H₄³⁺ as an irregular cluster: a lower bound from the local energy of a combination of Slater functions

An electron moves around these fixed nuclei, with positions (x, y, z) in bohr:
  1: charge 1 at (−0.6, 2.5, −0.5)
  2: charge 1 at (1.9, −0.2, 2.1)
  3: charge 1 at (2.1, −1.1, −1.8)
  4: charge 1 at (−3.3, −1.2, 0.2)
E is the ground-state energy. In atomic units, without the constant repulsion between the nuclei, H = −∇²/2 + V, where V is the sum over the nuclei of −(charge)/(distance from the nucleus). Write Δ for ∇².
A variational calculation with many Gaussians gives E ≈ −1.2397 (computed). The task is to prove a lower bound without a basis set.

Terms that are alike share a coefficient, and are written as sums:
  Σ is over all the nuclei
  Σ_K is over the pair (2, 3), 4.0 apart
  Σ_L is over the pair (1, 2), 4.5 apart
  Σ_M is over the pair (1, 4), 4.6 apart
  Σ_N is over the pair (1, 3), 4.7 apart
  Σ_O is over the pair (2, 4), 5.6 apart
  Σ_P is over the pair (3, 4), 5.8 apart
  Σ_T is over the triple (1, 2, 3)
  Σ_U is over the triple (1, 2, 4)
Inside a sum, a, b and d are the electron's distances from the first, second and third nucleus. So |∇a| = 1 and Δa = 2/a, and c = ∇a·∇b is the cosine of the angle between the directions to the two nuclei. Also r² = x² + y² + z².

For a positive function P, which may have cusps but no kink across a surface, the local energy of φ = P is
  W = Hφ/φ = V − ΔP/(2P).
For any state ψ, integration by parts gives ⟨ψ|H − W|ψ⟩ = ∫|∇ψ − ψ∇φ/φ|²/2 ≥ 0, so E ≥ inf W (Barta's inequality). If P is a linear combination of fixed functions, W ≥ a given bound is one linear constraint on the coefficients for each point, so the best bound comes from linear programs, and needs no integrals. Only a few constraints are active. Adding a multiple of f to P changes W at the rate ((V − W)f − Δf/2)/P. The sum of these rates, weighted by the active constraints' Lagrange multipliers, is the rate at which the best bound starts to change, so it gives the coefficient's sign. The exception is an f that outgrows P far away, as a negative coefficient would then make P negative. Limits are for ε → 0⁺. Where W diverges, the constraint is that its leading coefficient is not negative, and the rates are those of that coefficient. The rates use the printed coefficients. Multipliers and optimized values are only computed. The multipliers add up to 1, apart from those where W diverges, and negligible ones are left out. “Proved” means that P > 0 and W ≥ the bound were verified for all configurations by interval arithmetic on boxes, with 1/r as a coordinate far away, and with each pole bounded through its coefficient. Proved bounds are rounded down, and the gaps and their percentages come from the bounds and E as printed.

Far away, W tends to −k²/2 if P falls off as exp(−kr), so the bound can only approach E if k ≤ √(−2E) ≈ 1.57. Start with equal orbitals on all the nuclei, P = Σ(exp(−1.5a)). At a nucleus, W has a pole with coefficient 1.5/P minus the charge. For one nucleus of each kind:
  nucleus 1: P ≈ 1.003, coefficient 0.496
  nucleus 2: P ≈ 1.004, coefficient 0.494
  nucleus 3: P ≈ 1.004, coefficient 0.494
  nucleus 4: P ≈ 1.001, coefficient 0.499
No pole is negative, and E ≥ −1.96 is proved, which leaves a gap of 0.72 to the computed E. W is lowest at (0.1, −0.1, 0), 2.7 from nucleus 1, which is constraint (1).

Each new term comes from a scan of simple ones, with exponents and constants sized from the variational calculation. Every candidate in turn is added, with all the coefficients roughly optimized, and is set aside if that fails or makes them very large. One of the rest is picked by how close its bound comes to the computed E, with a penalty for a long formula. The other candidates shown are sampled afterwards, favouring those that gain, but leaving out any that beat it or nearly tie. Pairs of the candidates shown are tried too, though some may be skipped. A pair is kept only if it looks clearly better than those tried that include the term picked and have no tiny coefficient. The search also tries dropping a term that it added earlier. These tries are reported only when they are adopted.

Round 1. About 200 candidates are tried for a term βf, including these:
  f = Σ_P((b − a) exp(−1.5b)), Δf = Σ_P((−2/a + 2/b − 6 + 3a/b − 2.25a + 2.25b + 3c) exp(−1.5b)).
  f = Σ_P(ab exp(−0.75a − 0.75b)), Δf = Σ_P((2a/b + 2b/a − 3a − 3b + 2c + 1.125ab − 1.5ac − 1.5bc + 1.125abc) exp(−0.75a − 0.75b)). It outgrows P far away, so β ≥ 0.
  f = Σ_L(ab exp(−0.75a − 0.75b)), Δf = Σ_L((2a/b + 2b/a − 3a − 3b + 2c + 1.125ab − 1.5ac − 1.5bc + 1.125abc) exp(−0.75a − 0.75b)). It outgrows P far away, so β ≥ 0.
  f = Σ_N((a² − b²) exp(−2a)), Δf = Σ_N((−12a + 4b²/a + 4a² − 4b² + 8bc) exp(−2a)).
  f = Σ_N(exp(−1.5a)/(2 + b)), Δf = Σ_N((−3/(a(2 + b)) + 2.25/(2 + b) − 2/(b(2 + b)²) + 3c/(2 + b)² + 2/(2 + b)³) exp(−1.5a)).
With all the coefficients optimized again:
  f | rate at (1) | best β | bound
  Σ_P((b − a) exp(−1.5b)) | 0.22 | 0.13 | −1.94
  Σ_P(ab exp(−0.75a − 0.75b)) | 1.4 | 3.0 | −1.59
  Σ_L(ab exp(−0.75a − 0.75b)) | 2.2 | 1.4 | −1.56
  Σ_N((a² − b²) exp(−2a)) | 1.3 | 0.023 | −1.93
  Σ_N(exp(−1.5a)/(2 + b)) | 0.011 | 13 | −1.93
Keep Σ_L(ab exp(−0.75a − 0.75b)), so that P = Σ(exp(−1.5a)) + β Σ_L(ab exp(−0.75a − 0.75b)).
With β = 1.4, E ≥ −1.56 is proved, which leaves a gap of 0.32.
At the optimum, the active constraints are:
  (1) (1.73, −0.88, −0.52), 1.4 from nucleus 3: multiplier 0.83
  (2) (1.5, 0.1, 1.6), 0.71 from nucleus 2: multiplier 0.17

Round 2. About 200 candidates are tried for a term γf, including these:
  f = Σ_K(a exp(−1.5b)), Δf = Σ_K((2/a − 3a/b + 2.25a − 3c) exp(−1.5b)).
  f = Σ_P((a + b)² exp(−0.75a − 0.75b)), Δf = Σ_P((4(a + b)/a − 1.5(a + b)²/a + 4(a + b)/b − 1.5(a + b)²/b + 4(1 + c) − 6(1 + c)(a + b) + 1.125(1 + c)(a + b)²) exp(−0.75a − 0.75b)).
  f = Σ_P(exp(−0.75a − 0.75b)), Δf = Σ_P((−1.5/a − 1.5/b + 1.125 + 1.125c) exp(−0.75a − 0.75b)).
  f = Σ_M(exp(−1.5a)/(5 + b)), Δf = Σ_M((−3/(a(5 + b)) + 2.25/(5 + b) − 2/(b(5 + b)²) + 3c/(5 + b)² + 2/(5 + b)³) exp(−1.5a)).
  f = Σ_M(a exp(−1.5b)), Δf = Σ_M((2/a − 3a/b + 2.25a − 3c) exp(−1.5b)).
With all the coefficients optimized again:
  f | rates at (1), (2) | weighted sum | best γ | bound
  Σ_K(a exp(−1.5b)) | −0.97, −0.026 | −0.81 | −0.080 | −1.53
  Σ_P((a + b)² exp(−0.75a − 0.75b)) | 0.45, −0.14 | 0.35 | 0.19 | −1.52
  Σ_P(exp(−0.75a − 0.75b)) | 0.012, −0.0025 | 0.0095 | 7.1 | −1.54
  Σ_M(exp(−1.5a)/(5 + b)) | −0.00070, −0.00092 | −0.00074 | no gain (meaning under about 1% of what is left to gain)
  Σ_M(a exp(−1.5b)) | −0.0056, −0.0044 | −0.0054 | no gain
Keep Σ_P((a + b)² exp(−0.75a − 0.75b)), so that P = Σ(exp(−1.5a)) + β Σ_L(ab exp(−0.75a − 0.75b)) + γ Σ_P((a + b)² exp(−0.75a − 0.75b)).
With γ = 0.2 and β = 0.8, E ≥ −1.52 is proved, which leaves a gap of 0.28.
At the optimum, the active constraints are:
  (1) (1.49, −0.06, 1.2), 1.0 from nucleus 2: multiplier 0.75
  (2) (2.14, −0.72, −0.24), 1.6 from nucleus 3: multiplier 0.25

Round 3. So far k = 1.5. Try other values in P = Σ(exp(−ka)) + β Σ_L(ab exp(−0.5ka − 0.5kb)) + γ Σ_P((a + b)² exp(−0.5ka − 0.5kb)), optimizing the coefficients for each:
  k = 1.1: −1.459
  k = 1.2: −1.466
  k = 1.3: −1.480
  k = 1.4: −1.497
  k = 1.5: −1.517
Keep k = 1.1, so that P = Σ(exp(−1.1a)) + β Σ_L(ab exp(−0.55a − 0.55b)) + γ Σ_P((a + b)² exp(−0.55a − 0.55b)).
With γ = 0.04 and β = 0.15, E ≥ −1.47 is proved, which leaves a gap of 0.23.
At the optimum, the active constraints are:
  (1) (1.4, −0.2, 0.6), 1.6 from nucleus 2: multiplier 1
  (2) (ε − 0.6, 2.5, −0.5), on nucleus 1: the coefficient of 1/ε in W, multiplier 0.32
  (3) (1.9 + ε, −0.2, 2.1), on nucleus 2: the coefficient of 1/ε in W, multiplier 0.16

Round 4. About 200 candidates are tried for a term δf, including these:
  f = Σ_T(exp(−0.37a − 0.37b − 0.37d)).
  f = Σ_N(exp(−1.1a)/(5 + b)), Δf = Σ_N((−2.2/(a(5 + b)) + 1.21/(5 + b) − 2/(b(5 + b)²) + 2.2c/(5 + b)² + 2/(5 + b)³) exp(−1.1a)).
  f = Σ_T((a + b + d) exp(−0.37a − 0.37b − 0.37d)).
  f = Σ_M(exp(−a − b)), Δf = Σ_M((−2/a − 2/b + 2 + 2c) exp(−a − b)).
  f = x exp(−2√(5 + r²)), Δf = (4r²x/(5 + r²) + 2r²x/((5 + r²)√(5 + r²)) − 10x/√(5 + r²)) exp(−2√(5 + r²)).
With all the coefficients optimized again:
  f | rates at (1), (2), (3) | weighted sum | best δ | bound
  Σ_T(exp(−0.37a − 0.37b − 0.37d)) | 0.070, −0.020, −0.026 | 0.059 | 1.4 | −1.399
  Σ_N(exp(−1.1a)/(5 + b)) | −0.0022, 0.0096, −0.00075 | 0.00075 | no gain
  Σ_T((a + b + d) exp(−0.37a − 0.37b − 0.37d)) | 0.34, −0.22, −0.26 | 0.23 | 0.26 | −1.410
  Σ_M(exp(−a − b)) | −0.00066, −0.000033, −0.000038 | −0.00068 | no gain
  x exp(−2√(5 + r²)) | 0.019, 0.00059, −0.0013 | 0.019 | 0.96 | −1.446
Keep Σ_T(exp(−0.37a − 0.37b − 0.37d)), so that P = Σ(exp(−1.1a)) + β Σ_L(ab exp(−0.55a − 0.55b)) + γ Σ_P((a + b)² exp(−0.55a − 0.55b)) + δ Σ_T(exp(−0.37a − 0.37b − 0.37d)).
With δ = 1.4, γ = 0.03 and β = 0.07, E ≥ −1.4 is proved, which leaves a gap of 0.16.
At the optimum, the active constraints are:
  (1) (−0.95, 0.7, −0.1), 1.9 from nucleus 1: multiplier 0.85
  (2) (−0.7, 1, −0.1), 1.6 from nucleus 1: multiplier 0.15
  (3) (1.9 + ε, −0.2, 2.1), on nucleus 2: the coefficient of 1/ε in W, multiplier 0.78

Round 5. About 200 candidates are tried for a term ηf, including these:
  f = Σ_K(exp(−1.1a)/(5 + b)), Δf = Σ_K((−2.2/(a(5 + b)) + 1.21/(5 + b) − 2/(b(5 + b)²) + 2.2c/(5 + b)² + 2/(5 + b)³) exp(−1.1a)).
  f = Σ_O(exp(−0.88a − 0.22b)), Δf = Σ_O((−1.76/a − 0.44/b + 0.0484(17 + 8c)) exp(−0.88a − 0.22b)).
  f = Σ_U(exp(−0.37a − 0.37b − 0.37d)).
  f = Σ_L((a − b) exp(−1.1a)), Δf = Σ_L((2/a − 2.2(a − b)/a − 2/b + 2.2(c − 1) + 1.21(a − b)) exp(−1.1a)).
  f = Σ_M(exp(−0.55a − 0.55b)/(a + b)), Δf = Σ_M((−1.1/(a(a + b)) − 1.1/(b(a + b)) + 0.605(1 + c)/(a + b) − 2/(a(a + b)²) − 2/(b(a + b)²) + 2.2(1 + c)/(a + b)² + 4(1 + c)/(a + b)³) exp(−0.55a − 0.55b)).
With all the coefficients optimized again:
  f | rates at (1), (2), (3) | weighted sum | best η | bound
  Σ_K(exp(−1.1a)/(5 + b)) | −0.0022, −0.0026, 0.010 | 0.0055 | 0.88 | −1.397
  Σ_O(exp(−0.88a − 0.22b)) | −0.0010, −0.0070, −0.032 | −0.027 | −0.077 | −1.397
  Σ_U(exp(−0.37a − 0.37b − 0.37d)) | 0.059, 0.045, −0.014 | 0.046 | 1.1 | −1.361
  Σ_L((a − b) exp(−1.1a)) | 0.48, 0.61, −0.023 | 0.48 | 0.0062 | −1.396
  Σ_M(exp(−0.55a − 0.55b)/(a + b)) | 0.025, 0.017, −0.00034 | 0.024 | 4.1 | −1.368
Keep Σ_U(exp(−0.37a − 0.37b − 0.37d)), so that P = Σ(exp(−1.1a)) + β Σ_L(ab exp(−0.55a − 0.55b)) + γ Σ_P((a + b)² exp(−0.55a − 0.55b)) + δ Σ_T(exp(−0.37a − 0.37b − 0.37d)) + η Σ_U(exp(−0.37a − 0.37b − 0.37d)).
With η = 1, δ = 2.1, γ = 0.01 and β = 0.0058, E ≥ −1.365 is proved, which leaves a gap of 0.13.

Round 6. The term Σ_L(ab exp(−0.55a − 0.55b)) now adds little, as the others alone can reach −1.361.
Drop it, so that P = Σ(exp(−1.1a)) + γ Σ_P((a + b)² exp(−0.55a − 0.55b)) + δ Σ_T(exp(−0.37a − 0.37b − 0.37d)) + η Σ_U(exp(−0.37a − 0.37b − 0.37d)).
With η = 1, δ = 2.1 and γ = 0.014, E ≥ −1.363 is proved, which leaves a gap of 0.12.
At the optimum, the active constraints are:
  (1) (1.6, −0.8, −0.1), 1.8 from nucleus 3: multiplier 0.68
  (2) (−1.4, 0.1, −0.4), 2.4 from nucleus 4: multiplier 0.32
  (3) (1.9 + ε, −0.2, 2.1), on nucleus 2: the coefficient of 1/ε in W, multiplier 1.3

Round 7. About 200 candidates are tried for a term βf, including these:
  f = Σ_N(exp(−a − b)), Δf = Σ_N((−2/a − 2/b + 2 + 2c) exp(−a − b)).
  f = Σ_L(a² exp(−1.1b)), Δf = Σ_L((6 − 2.2a²/b + 1.21a² − 4.4ac) exp(−1.1b)).
  f = Σ_L(ab exp(−a − b)), Δf = Σ_L((2a/b + 2b/a − 4a − 4b + 2c + 2ab − 2ac − 2bc + 2abc) exp(−a − b)).
  f = Σ_N(exp(−1.1a)/(2 + b)), Δf = Σ_N((−2.2/(a(2 + b)) + 1.21/(2 + b) − 2/(b(2 + b)²) + 2.2c/(2 + b)² + 2/(2 + b)³) exp(−1.1a)).
  f = Σ_P(exp(−1.1a − 0.55b)), Δf = Σ_P((−2.2/a − 1.1/b + 0.3025(5 + 4c)) exp(−1.1a − 0.55b)).
  f = Σ_K(ab exp(−2a − 2b)), Δf = Σ_K((2a/b + 2b/a − 8a − 8b + 2c + 8ab − 4ac − 4bc + 8abc) exp(−2a − 2b)).
With all the coefficients optimized again:
  f | rates at (1), (2), (3) | weighted sum | best β | bound
  Σ_N(exp(−a − b)) | −0.00066, −0.0019, −0.00018 | −0.0013 | no gain
  Σ_L(a² exp(−1.1b)) | −1.3, −0.16, 1.8 | 1.4 | 0.0031 | −1.357
  Σ_L(ab exp(−a − b)) | 0.00071, 0.0019, −0.044 | −0.056 | −0.48 | −1.341
  Σ_N(exp(−1.1a)/(2 + b)) | −0.0025, −0.0043, −0.0010 | −0.0044 | −0.47 | −1.359
  Σ_P(exp(−1.1a − 0.55b)) | 0.0019, 0.0026, −0.00048 | 0.0015 | no gain
  Σ_K(ab exp(−2a − 2b)) | 0.0044, −0.000022, −0.0012 | 0.0014 | 2.0 | −1.360
Keep Σ_L(ab exp(−a − b)), so that P = Σ(exp(−1.1a)) + γ Σ_P((a + b)² exp(−0.55a − 0.55b)) + δ Σ_T(exp(−0.37a − 0.37b − 0.37d)) + η Σ_U(exp(−0.37a − 0.37b − 0.37d)) + β Σ_L(ab exp(−a − b)).
With β = −0.5, η = 1.6, δ = 2.9 and γ = 0, E ≥ −1.342 is proved, which leaves a gap of 0.10.

So far, P = Σ(exp(−1.1a)) + 2.9 Σ_T(exp(−0.37a − 0.37b − 0.37d)) + 1.6 Σ_U(exp(−0.37a − 0.37b − 0.37d)) − 0.5 Σ_L(ab exp(−a − b))
gives E ≥ −1.342. The gap is 8.3% of the binding energy, −E.

The search went further. Those steps are left out, as each gained little or was not proved, but they did lead to a better bound. The best one proved is E ≥ −1.334, which leaves a gap of 0.094, and comes from
  P = Σ(exp(−1.1a)) + 3.3 Σ_T(exp(−0.37a − 0.37b − 0.37d)) + 2.3 Σ_U(exp(−0.37a − 0.37b − 0.37d)) − Σ_L(ab exp(−a − b)) + 40 Σ_K(exp(−2a − 2b)).